Three strictly correlated electrons in a dot of 16 squares

In the continuous plane, the density ρ is constant on unit squares, listed with their lowest corners: A (2,0) 0.1, B (3,0) 0.1, C (4,0) 0.2, D (1,1) 0.2, E (2,1) 0.2, F (3,1) 0.2, G (4,1) 0.2, H (0,2) 0.1, J (1,2) 0.3, K (2,2) 0.2, L (3,2) 0.1, M (4,2) 0.3, P (1,3) 0.2, Q (2,3) 0.2, R (3,3) 0.3, Y (4,3) 0.1. Pairs at distance d repel with w = 1/d. V is the least mean repulsion of any plan, a joint distribution of the 3 positions with density ρ.

Bounds on V are rounded outwards (lower ones down, upper ones up). Gaps come from the printed numbers.

With ∫rρ = (8.9, 6.7) and ∫r²ρ = 49.200, the mean d² of a pair is at most (49.200 − 124.1/3) ≈ 7.833, which would need a fixed centre of mass. As w is falling and convex in d², V ≥ 1.071.

A plan on cell centres becomes a continuous one, with the same distances, when all particles slide together across their cells. This one gives V ≤ 1.205:
probability | cells | d² | repulsion, rounded
0.1 | AKM | 4, 8, 4 | 0.500 + 0.354 + 0.500 = 1.354
0.1 | BKY | 5, 10, 5 | 0.447 + 0.316 + 0.447 = 1.210
0.1 | CJL | 13, 5, 4 | 0.277 + 0.447 + 0.500 = 1.224
0.1 | CJR | 13, 10, 5 | 0.277 + 0.316 + 0.447 = 1.040
0.2 | DGQ | 9, 5, 8 | 0.333 + 0.447 + 0.354 = 1.134
0.2 | EMP | 5, 5, 10 | 0.447 + 0.447 + 0.316 = 1.210
0.1 | FHR | 10, 4, 10 | 0.316 + 0.500 + 0.316 = 1.132
0.1 | FJR | 5, 4, 5 | 0.447 + 0.500 + 0.447 = 1.394

For a lower bound, take any plan and round each coordinate up or down at random, independently and without bias, to a mesh of spacing h. That adds a variance of h²/6 on average, so if w″ ≤ κ the repulsion rises by at most κh²/6 for each pair and axis, or κh² in all. Lowering 1/d to (3c² − d²)/(2c³) for d < c makes κ = 2/c³. Whatever the plan, each cell's weight goes equally to its corners, giving node occupations m. So for any potential u on the nodes, the rounded plan costs at least the mesh bound, Σmu + min(repulsion − Σu), minimized over all their configurations. For h = 1 and c = 2.7, with an optimal u rounded:
y = 0, x = 2, 3, 4, 5: m = 0.025, 0.05, 0.075, 0.05; u = 0.119, 0.141, 0.119, 0.027
y = 1, x = 1, 2, 3, 4, 5: m = 0.05, 0.125, 0.15, 0.175, 0.1; u = 0.144, 0.281, 0.332, 0.279, 0.142
y = 2, x = 0, 1, 2, 3, 4, 5: m = 0.025, 0.15, 0.225, 0.175, 0.2, 0.125; u = 0.022, 0.203, 0.376, 0.461, 0.374, 0.201
y = 3, x = 0, 1, 2, 3, 4, 5: m = 0.025, 0.15, 0.225, 0.2, 0.2, 0.1; u = 0, 0.186, 0.348, 0.402, 0.343, 0.181
y = 4, x = 1, 2, 3, 4, 5: m = 0.05, 0.1, 0.125, 0.1, 0.025; u = 0.072, 0.191, 0.25, 0.191, 0.07
Rounded down, Σmu is 0.8197 and the minimum is 0.2539, with particles at (1, 1), (4, 1) and (3, 4).

Finer meshes, with upper bounds from sliding plans across cells of side h (the best of which stands for V in gap/V), give
h | nodes | c | mesh bound | κh², rounded up | V ≥ | V ≤ | gap/V | time
1 | 26 | 2.7 | 1.073 | 0.102 | 0.971 | 1.205 | 20% | 0.02 s
1/2 | 83 | 2.4 | 1.123 | 0.037 | 1.086 | 1.169 | 7.1% | 0.1 s
1/3 | 172 | 2.3 | 1.135 | 0.019 | 1.116 | 1.164 | 4.1% | 0.5 s
1/4 | 293 | 2.3 | 1.137 | 0.011 | 1.126 | 1.161 | 3.0% | 2 s

Averages over the finest plan (uncertified):
one electron in | the others' centre | nearest neighbour
A, around (2.5, 0.5) | (3.2, 2.8) | 2.5
B, around (3.5, 0.5) | (2.9, 2.9) | 2.5
C, around (4.5, 0.5) | (2.5, 2.7) | 2.7
D, around (1.5, 1.5) | (3.5, 2.5) | 2.4
E, around (2.5, 1.5) | (3.3, 2.9) | 2.2
F, around (3.5, 1.5) | (2.5, 3.0) | 2.3
G, around (4.5, 1.5) | (2.0, 2.5) | 2.4
H, around (0.5, 2.5) | (3.7, 2.0) | 2.5
J, around (1.5, 2.5) | (3.8, 2.1) | 2.3
K, around (2.5, 2.5) | (3.2, 2.0) | 2.3
L, around (3.5, 2.5) | (2.7, 1.6) | 2.2
M, around (4.5, 2.5) | (2.2, 2.2) | 2.3
P, around (1.5, 3.5) | (3.6, 1.9) | 2.4
Q, around (2.5, 3.5) | (3.1, 1.6) | 2.3
R, around (3.5, 3.5) | (2.8, 1.6) | 2.2
Y, around (4.5, 3.5) | (2.4, 2.0) | 2.4